Temple's inequality by Wick ordering in two dimensions

(a) A particle in two dimensions has H = −∇² + V with V = x⁴/2 + y⁴/10 + 4x² − xy/5 + y² (ħ²/2m = 1). E₀ is its lowest energy. Enclose E₀ from the mean and variance of H in a Gaussian.
(b) As in (a), with V = x⁴/2 + y⁴/4 + 4x² − xy/5 + y².
(c) As in (a), with V = x⁴/2 + y⁴/2 + 4x² − xy/5 + y².

Bounds are rounded outwards (lower ones down, upper ones up), and energy variances are rounded up. Gaps and percentages come from the rounded numbers as printed.

(a) The ground state is unchanged by every reversal of coordinates that keeps V; let E₁ be the next such level. With V₀ = 4x² + y²,
  V − V₀ = (1/2)(x² − y²/3)² + 2y⁴/45 + (1/3)(xy − 3/10)² − 3/100
V₀'s first such excited state is the one that grows as y² times its Gaussian, at 2 + 1 + 2 + 2 = 7, so E₁ ≥ 7 − 3/100 > 69/10 = ρ. If E₁ ≥ ρ, then (H − E₀)(H − ρ) ≥ 0, so a state of mean energy η < ρ and variance σ² gives Temple's bounds η − σ²/(ρ − η) ≤ E₀ ≤ η.

If a Gaussian φ² gives x the variance α, the Wick powers :x²: = x² − α, :x³: = x³ − 3αx and :x⁴: = x⁴ − 6αx² + 3α² are orthogonal, with ⟨(:xⁿ:)²⟩ = n!αⁿ. Mixed powers are their products. In them, the constant term of Hφ/φ is η and the rest gives σ².

Take φ = e^(−x² − y²/2), with variances (1/4, 1/2). Then
  Hφ/φ = x⁴/2 + y⁴/10 − xy/5 + 3
    = (1/2):x⁴: + (1/10):y⁴: + (3/4):x²: − (1/5):xy: + (3/10):y²: + 507/160
  σ² = (1/2)²(3/32) + (1/10)²(3/2) + (3/4)²(1/8) + (1/5)²(1/8) + (3/10)²(1/2) ≤ 0.159
with 44% of that from :x²:. So η = 507/160 and E₀ ≥ 507/160 − 0.159/(69/10 − 507/160) > 3.1261.

Take φ = e^(−11x²/10 − 11y²/20), with variances (5/22, 5/11). Then
  Hφ/φ = x⁴/2 + y⁴/10 − 21x²/25 − xy/5 − 21y²/100 + 33/10
    = (1/2):x⁴: + (1/10):y⁴: − (87/550):x²: − (1/5):xy: + (69/1100):y²: + 15261/4840
  σ² = (1/2)²(1875/29282) + (1/10)²(15000/14641) + (87/550)²(25/242) + (1/5)²(25/242) + (69/1100)²(50/121) ≤ 0.0346
with 46% of that from :x⁴:. So η = 15261/4840 and E₀ ≥ 15261/4840 − 0.0346/(69/10 − 15261/4840) > 3.1438.

So 3.1438 ≤ E₀ ≤ 3.1531, a gap of 0.30% of the zero-point energy. Numerically (uncertified) E₀ ≈ 3.15005. On the same scale the lower bounds 3.1261 and 3.1438 miss it by 0.76% and 0.20%, and the upper bounds 3.1688 and 3.1531 by 0.60% and 0.097%.

(b) With V₀ = 4x² + 9y²/4,
  V − V₀ = (1/2)(x² − y²/4)² + (7/32)(y² − 20/7)² + (1/4)(xy − 2/5)² − 639/350
V₀'s first such excited state is the one that grows as y² times its Gaussian, at 2 + 3/2 + 3 + 3 = 19/2, so E₁ ≥ 19/2 − 639/350 > 38/5 = ρ.

Take φ = e^(−x² − 3y²/4), with variances (1/4, 1/3). Then
  Hφ/φ = x⁴/2 + y⁴/4 − xy/5 − 5y²/4 + 7/2
    = (1/2):x⁴: + (1/4):y⁴: + (3/4):x²: − (1/5):xy: − (3/4):y²: + 313/96
  σ² = (1/2)²(3/32) + (1/4)²(8/27) + (3/4)²(1/8) + (1/5)²(1/12) + (3/4)²(2/9) ≤ 0.241
with 52% of that from :y²:. So η = 313/96 and E₀ ≥ 313/96 − 0.241/(38/5 − 313/96) > 3.2048.

Take φ = e^(−13x²/12 − 2y²/3), with variances (3/13, 3/8). Then
  Hφ/φ = x⁴/2 + y⁴/4 − 25x²/36 − xy/5 − 7y²/9 + 7/2
    = (1/2):x⁴: + (1/4):y⁴: − (1/468):x²: − (1/5):xy: − (31/144):y²: + 139891/43264
  σ² = (1/2)²(1944/28561) + (1/4)²(243/512) + (1/468)²(18/169) + (1/5)²(9/104) + (31/144)²(9/32) ≤ 0.0632
with 47% of that from :y⁴:. So η = 139891/43264 and E₀ ≥ 139891/43264 − 0.0632/(38/5 − 139891/43264) > 3.2189.

So 3.2189 ≤ E₀ ≤ 3.2335, a gap of 0.45% of the zero-point energy. Numerically (uncertified) E₀ ≈ 3.22676. On the same scale the lower bounds 3.2048 and 3.2189 miss it by 0.68% and 0.24%, and the upper bounds 3.2605 and 3.2335 by 1.0% and 0.21%.

(c) With V₀ = 4x² + 9y²/4,
  V − V₀ = (1/2)(x² − y²/2)² + (3/8)(y² − 5/3)² + (1/2)(xy − 1/5)² − 637/600
V₀'s first such excited state is the one that grows as y² times its Gaussian, at 2 + 3/2 + 3 + 3 = 19/2, so E₁ ≥ 19/2 − 637/600 > 42/5 = ρ.

Take φ = e^(−x² − 3y²/4), with variances (1/4, 1/3). Then
  Hφ/φ = x⁴/2 + y⁴/2 − xy/5 − 5y²/4 + 7/2
    = (1/2):x⁴: + (1/2):y⁴: + (3/4):x²: − (1/5):xy: − (1/4):y²: + 107/32
  σ² = (1/2)²(3/32) + (1/2)²(8/27) + (3/4)²(1/8) + (1/5)²(1/12) + (1/4)²(2/9) ≤ 0.186
with 40% of that from :y⁴:. So η = 107/32 and E₀ ≥ 107/32 − 0.186/(42/5 − 107/32) > 3.3069.

Take φ = e^(−9x²/8 − 3y²/4), with variances (2/9, 1/3). Then
  Hφ/φ = x⁴/2 + y⁴/2 − 17x²/16 − xy/5 − 5y²/4 + 15/4
    = (1/2):x⁴: + (1/2):y⁴: − (19/48):x²: − (1/5):xy: − (1/4):y²: + 721/216
  σ² = (1/2)²(128/2187) + (1/2)²(8/27) + (19/48)²(8/81) + (1/5)²(2/27) + (1/4)²(2/9) ≤ 0.122
with 61% of that from :y⁴:. So η = 721/216 and E₀ ≥ 721/216 − 0.122/(42/5 − 721/216) > 3.3138.

So 3.3138 ≤ E₀ ≤ 3.3380, a gap of 0.73% of the zero-point energy. Numerically (uncertified) E₀ ≈ 3.32679. On the same scale the lower bounds 3.3069 and 3.3138 miss it by 0.60% and 0.39%, and the upper bounds 3.3438 and 3.3380 by 0.51% and 0.34%.